Consistent marginals for a spin-½ Heisenberg strip with five sites, two triangles, two pentagons and one pendant spin per cell

Each cell n ∈ ℤ has spins aₙ, bₙ, cₙ, dₙ and fₙ of length ½ (ħ = 1), and

H = Σₙ [−aₙ·bₙ + 0.5 (aₙ·cₙ + cₙ·aₙ₊₁ + dₙ·fₙ + dₙ·bₙ₊₁) − aₙ·dₙ − bₙ·cₙ − bₙ·dₙ].

Bound the ground-state energy per cell, e, by requiring a cluster's density matrix to look translation invariant.

Gaps and percentages come from the printed, rounded numbers.

On the consecutive sites c₁, d₁, f₁, a₂, b₂, c₂, d₂ (written c₁…d₂), sharing each term equally among its copies gives

K = −a₂·b₂ + (1/2) (a₂·c₂ + c₁·a₂ + d₁·f₁ + d₁·b₂) − a₂·d₂ − b₂·c₂ − b₂·d₂,

whose translates add up to H. The sectors of K begin at −1.414 for total spin ½ (14 multiplets), −1.58583 for 3/2 (14), −1.193 for 5/2 (6) and −0.5 for 7/2 (1). So e ≥ −1.5859 (bounds are verified and rounded outwards). Averaged over translations, the true state has the same reduced density matrix (marginal) on c₁d₁ and c₂d₂, and minimizing ⟨K⟩ under that condition raises the bound to −1.5699. To see what matters, each row below requires one more operator to have the same mean on all its copies in the cluster. Each was picked for its gain and simplicity, from up to 13 tried at that step.

operator | copies' means in the previous optimal density matrix | e ≥ | part of the full gain so far
cₙ·dₙ | 0.10, 0.21 | −1.5699 | 100%

The multipliers of these conditions add terms that cancel between translates. Rounded, they give the certificate

K′ = −a₂·b₂ + 0.5 a₂·c₂ − a₂·d₂ − b₂·c₂ − b₂·d₂ + 0.5 c₁·a₂ + 0.5 d₁·f₁ + 0.5 d₁·b₂ − 0.23 c₁·d₁ + 0.23 c₂·d₂.

The sectors of K′ begin at −1.568 for total spin ½, −1.56994 for 3/2, −1.146 for 5/2 and −0.5 for 7/2. So e ≥ −1.5700. The last row's −1.5699 uses the multipliers before rounding, in a separate certificate.

Matrix-product states of bond dimension χ give e ≤ −1.339 (χ = 2), −1.435 (χ = 4), −1.468 (χ = 8), −1.475 (χ = 16) and −1.477 (χ = 32). The best product state found has −1.250, so the correlation energy is about 0.227. The table's three lower bounds impose no condition, equal means for the terms of H, and equal marginals. The gap from the third to −1.477 is given relative to the correlation energy.

best cluster tried of each length | states | no condition | terms of H | marginals | gap | time
c₁…d₂ | 128 | −1.5859 | −1.5859 | −1.5699 | 41% | 0.05 s
c₁…f₂ | 256 | −1.560 | −1.558 | −1.555 | 34% | 0.07 s
a₁…d₂ | 512 | −1.573 | −1.549 | −1.544 | 30% | 0.3 s
a₁…f₂ | 1024 | −1.585 | −1.543 | −1.538 | 27% | 0.5 s
b₁…b₃ | 2048 | −1.560 | −1.518 | −1.513 | 16% | 1 s
b₁…c₃ | 4096 | −1.555 | −1.510 | −1.498 | 9.3% | 5 s

Hence −1.498 ≤ e ≤ −1.477. The lower bound comes from the marginals on b₁…c₃, by a separate certificate that is not printed. On b₁…c₃, operators outside H close 36% of the gap left at −1.510.

uncertified mean (a selection) | optimum on 7 spins | on 12 | trial state
aₙ·bₙ | 0.198 | 0.212 | 0.210
aₙ·cₙ | 0.045 | 0.107 | 0.095
aₙ·dₙ | 0.227 | 0.207 | 0.206
bₙ·cₙ | 0.187 | 0.196 | 0.191
bₙ·dₙ | 0.238 | 0.232 | 0.229
cₙ·aₙ₊₁ | −0.572 | −0.578 | −0.566
dₙ·fₙ | −0.601 | −0.500 | −0.506
dₙ·bₙ₊₁ | −0.313 | −0.332 | −0.308

With coefficient g on O = aₙ·cₙ + cₙ·aₙ₊₁ + dₙ·fₙ + dₙ·bₙ₊₁, equal marginals within b₁…c₃ and freshly optimized trial states with χ ≤ 16 give:

g | e ≥ | e ≤ | product state | gap | ⟨O⟩ at the optimum | in the trial state
0.25 | −1.213 | −1.197 | −1.125 | 22% | −0.981 | −0.940
0.5 | −1.498 | −1.475 | −1.250 | 10% | −1.303 | −1.280
0.75 | −1.860 | −1.828 | −1.383 | 7.2% | −1.572 | −1.521
1 | −2.274 | −2.227 | −1.560 | 7.0% | −1.727 | −1.653
1.5 | −3.174 | −3.088 | −1.979 | 7.8% | −1.846 | −1.772